Squares of differential operators for a position-dependent mass

(a) On the line, with p = −i d/dx, let H = px²p + p² + 2x⁴ − 3x². Enclose E₀, the infimum of ⟨H⟩.
(b) As in (a), with H = 4px²p + p² + 2x⁴ − 3x².

Bounds are rounded outwards (lower ones down, upper ones up). Gaps and percentages come from the rounded numbers as printed.

(a) H is real, so take ψ real. Products are reduced by parts: ∫fψψ′ = −½∫f′ψ².

The squares
  2‖x²ψ − (13/16)ψ‖² = ⟨2x⁴ − (13/4)x² + 169/128⟩
  ‖xψ′‖² = ⟨px²p⟩
  ‖ψ′ + (1/2)xψ‖² = ⟨p² + (1/4)x² − 1/2⟩
add up to ⟨H + 105/128⟩, so E₀ ≥ −105/128 > −0.8204.

Mixing xψ′ into the squares does better:
  2‖x²ψ + (7/10)xψ′ − (3/40)ψ‖² = ⟨(49/50)px²p + 2x⁴ − (9/2)x² + 93/800⟩
  (1/50)‖xψ′ + (1/4)ψ‖² = ⟨(1/50)px²p − 3/800⟩
  ‖ψ′ + (6/5)xψ‖² = ⟨p² + (36/25)x² − 6/5⟩
  (3/50)‖xψ‖² = ⟨(3/50)x²⟩
These add up to ⟨H − 87/80⟩, so E₀ ≥ 87/80 = 1.0875.

The state e^(−2x²/3) has ⟨px²p⟩ = 3/4, ⟨p²⟩ = 2/3, ⟨x⁴⟩ = 27/64 and ⟨x²⟩ = 3/8, so E₀ ≤ 3/4 + 2/3 + 27/32 − 9/8 = 109/96 < 1.1355.

So 1.0875 ≤ E₀ ≤ 1.1355, a gap of 2.7% of the height above the least value of H's Weyl symbol (1.76). Numerically (uncertified) E₀ ≈ 1.13122. On the same scale the lower bounds −0.8204 and 1.0875 miss it by 111% and 2.5%, and the upper by 0.24%.

(b) The squares
  2‖x²ψ − (13/16)ψ‖² = ⟨2x⁴ − (13/4)x² + 169/128⟩
  4‖xψ′‖² = ⟨4px²p⟩
  ‖ψ′ + (1/2)xψ‖² = ⟨p² + (1/4)x² − 1/2⟩
add up to ⟨H + 105/128⟩, so E₀ ≥ −105/128 > −0.83.

Mixing xψ′ into the squares does better:
  2‖x²ψ + (45/32)xψ′ + (15/32)ψ‖² = ⟨(2025/512)px²p + 2x⁴ − (105/16)x² − 225/256⟩
  (23/512)‖xψ′ − (3/23)ψ‖² = ⟨(23/512)px²p + 39/5888⟩
  ‖ψ′ + (15/8)xψ‖² = ⟨p² + (225/64)x² − 15/8⟩
  (3/64)‖xψ‖² = ⟨(3/64)x²⟩
These add up to ⟨H − 1011/368⟩, so E₀ ≥ 1011/368 > 2.74.

The state e^(−3x²/4) has ⟨px²p⟩ = 3/4, ⟨p²⟩ = 3/4, ⟨x⁴⟩ = 1/3 and ⟨x²⟩ = 1/3, so E₀ ≤ 3 + 3/4 + 2/3 − 1 = 41/12 < 3.42.

So 2.74 ≤ E₀ ≤ 3.42, a gap of 30% of the height above the least value of H's Weyl symbol (2.27). Numerically (uncertified) E₀ ≈ 3.143. On the same scale the lower bounds −0.83 and 2.74 miss it by 175% and 18%, and the upper by 12%.